Positive operators on two qubits: is (A + B)² ≥ A²?

X, Y, Z are Pauli matrices, and a string is a product of them. Show that A and B are nonnegative, and decide whether (A + B)² ≥ A², as it would be for numbers.
  (a) A = 3 − Z₁ − X₂ + Z₁X₂; B = 7 + 3X₁X₂ − 4Y₁Y₂
  (b) A = 4 − Z₁ + X₂ + Z₁X₂; B = 6 − 2X₁X₂ + 4Y₁Y₂
  (c) A = 6 + 3Z₁ + X₂ + 2Z₁X₂; B = 3 + X₁X₂ + 2Y₁Y₂
  (d) A = 8 + Z₁ + 4X₂ + 3Z₁X₂; B = 2 + X₁X₂ + Y₁Y₂

Bounds are rounded outwards (lower ones down, upper ones up).

(a) A sum Σ aP of mutually anticommuting strings squares to Σ a², so it is at least −√(Σ a²). Splitting the terms into such groups,
  −Z₁ − X₂ + Z₁X₂ ≥ −3 (term by term)
and A ≥ 0. Likewise
  3X₁X₂ − 4Y₁Y₂ ≥ −7 (term by term)
and B ≥ 0. If A and B commuted, that would settle it. But AB − BA = −6iY₁X₂ − 8iX₁Y₂ + 8iY₁Z₂ + 6iY₁.

Anticommuting pairs drop out of the symmetric product: AB + BA = 42 − 14Z₁ − 6X₁ − 14X₂ − 8X₁Z₂ + 14Z₁X₂ + 18X₁X₂ − 24Y₁Y₂, and B² = 74 + 24Z₁Z₂ + 42X₁X₂ − 56Y₁Y₂. The question is whether M = (A + B)² − A² = AB + BA + B² = 116 + 2H is nonnegative, where H = −7Z₁ − 3X₁ − 7X₂ − 4X₁Z₂ + 7Z₁X₂ + 30X₁X₂ − 40Y₁Y₂ + 12Z₁Z₂.

Take the state (unnormalized, with Z = 1 on ↑):
  6|↑↑⟩ − |↓↑⟩ − 6|↓↓⟩ on sites 1 and 2, with ⟨X₁⟩ = ⟨X₁Z₂⟩ = ⟨Z₁X₂⟩ = −12/73, ⟨Z₁⟩ = −1/73, ⟨X₂⟩ = 12/73, ⟨X₁X₂⟩ = −72/73, ⟨Y₁Y₂⟩ = 72/73, ⟨Z₁Z₂⟩ = 71/73
This gives ⟨H⟩ = −7·(−1/73) − 3·(−12/73) − 7·(12/73) − 4·(−12/73) + 7·(−12/73) + 30·(−72/73) − 40·(72/73) + 12·(71/73) = −4265/73 ≤ −58.4246. Then ⟨M⟩ = 116 + 2·(−4265/73) = −62/73 ≤ −0.8493, so the inequality is false. M's least eigenvalue (uncertified) is about −1.378.

(b) Grouping the terms,
  −Z₁ + X₂ + Z₁X₂ ≥ −3 (term by term)
and A ≥ 1. Likewise
  −2X₁X₂ + 4Y₁Y₂ ≥ −6 (term by term)
and B ≥ 0. But AB − BA = 4iY₁X₂ + 8iX₁Y₂ + 8iY₁Z₂ − 4iY₁.

Now AB + BA = 48 − 12Z₁ − 4X₁ + 12X₂ + 8X₁Z₂ + 12Z₁X₂ − 16X₁X₂ + 32Y₁Y₂, and B² = 56 + 16Z₁Z₂ − 24X₁X₂ + 48Y₁Y₂. The question is whether M = AB + BA + B² = 104 + 4H is nonnegative, where H = −3Z₁ − X₁ + 3X₂ + 2X₁Z₂ + 3Z₁X₂ − 10X₁X₂ + 20Y₁Y₂ + 4Z₁Z₂.

Take the state:
  7|↑↑⟩ − |↑↓⟩ + 6|↓↓⟩ on sites 1 and 2, with ⟨X₁⟩ = −6/43, ⟨Z₁⟩ = 7/43, ⟨X₂⟩ = ⟨Z₁X₂⟩ = −7/43, ⟨X₁X₂⟩ = ⟨Z₁Z₂⟩ = 42/43, ⟨X₁Z₂⟩ = 6/43, ⟨Y₁Y₂⟩ = −42/43
This gives ⟨H⟩ = −3·(7/43) + 6/43 + 3·(−7/43) + 2·(6/43) + 3·(−7/43) − 10·(42/43) + 20·(−42/43) + 4·(42/43) = −1137/43 ≤ −26.4418. Then ⟨M⟩ = 104 + 4·(−1137/43) = −76/43 ≤ −1.7674, so the inequality is false. M's least eigenvalue is about −1.917.

(c) Grouping the terms,
  3Z₁ + X₂ + 2Z₁X₂ ≥ −6 (term by term)
and A ≥ 0. Likewise
  X₁X₂ + 2Y₁Y₂ ≥ −3 (term by term)
and B ≥ 0. But AB − BA = 6iY₁X₂ − 12iX₁Y₂ + 4iY₁Z₂ + 4iY₁.

Now AB + BA = 36 + 18Z₁ + 2X₁ + 6X₂ + 8X₁Z₂ + 12Z₁X₂ + 12X₁X₂ + 24Y₁Y₂, and B² = 14 − 4Z₁Z₂ + 6X₁X₂ + 12Y₁Y₂. The question is whether M = AB + BA + B² = 50 + 2H is nonnegative, where H = 9Z₁ + X₁ + 3X₂ + 4X₁Z₂ + 6Z₁X₂ + 9X₁X₂ + 18Y₁Y₂ − 2Z₁Z₂.

Take the state:
  3|↑↓⟩ − 4|↓↑⟩ on sites 1 and 2, with ⟨X₁⟩ = ⟨X₂⟩ = ⟨X₁Z₂⟩ = ⟨Z₁X₂⟩ = 0, ⟨Z₁⟩ = −7/25, ⟨X₁X₂⟩ = ⟨Y₁Y₂⟩ = −24/25, ⟨Z₁Z₂⟩ = −1
This gives ⟨H⟩ = 9·(−7/25) + 9·(−24/25) + 18·(−24/25) − 2·(−1) = −26.44. Then ⟨M⟩ = 50 + 2·(−26.44) = −2.88, so the inequality is false. M's least eigenvalue is about −3.163.

(d) Grouping the terms,
  Z₁ + 4X₂ + 3Z₁X₂ ≥ −8 (term by term)
and A ≥ 0. Likewise
  X₁X₂ + Y₁Y₂ ≥ −2 (term by term)
and B ≥ 0. But AB − BA = 2iY₁X₂ − 2iX₁Y₂ + 8iY₁Z₂ + 6iY₁.

Now AB + BA = 32 + 4Z₁ + 8X₁ + 16X₂ + 6X₁Z₂ + 12Z₁X₂ + 16X₁X₂ + 16Y₁Y₂, and B² = 6 − 2Z₁Z₂ + 4X₁X₂ + 4Y₁Y₂. The question is whether M = AB + BA + B² = 38 + 2H is nonnegative, where H = 2Z₁ + 4X₁ + 8X₂ + 3X₁Z₂ + 6Z₁X₂ + 10X₁X₂ + 10Y₁Y₂ − Z₁Z₂.

Take the state:
  |↑↑⟩ − 3|↑↓⟩ + 3|↓↑⟩ on sites 1 and 2, with ⟨X₁⟩ = ⟨X₁Z₂⟩ = 6/19, ⟨Z₁⟩ = 1/19, ⟨X₂⟩ = ⟨Z₁X₂⟩ = −6/19, ⟨X₁X₂⟩ = ⟨Y₁Y₂⟩ = −18/19, ⟨Z₁Z₂⟩ = −17/19
This gives ⟨H⟩ = 2·(1/19) + 4·(6/19) + 8·(−6/19) + 3·(6/19) + 6·(−6/19) + 10·(−18/19) + 10·(−18/19) + 17/19 = −383/19 ≤ −20.1578. Then ⟨M⟩ = 38 + 2·(−383/19) = −44/19 ≤ −2.3157, so the inequality is false. M's least eigenvalue is about −2.488.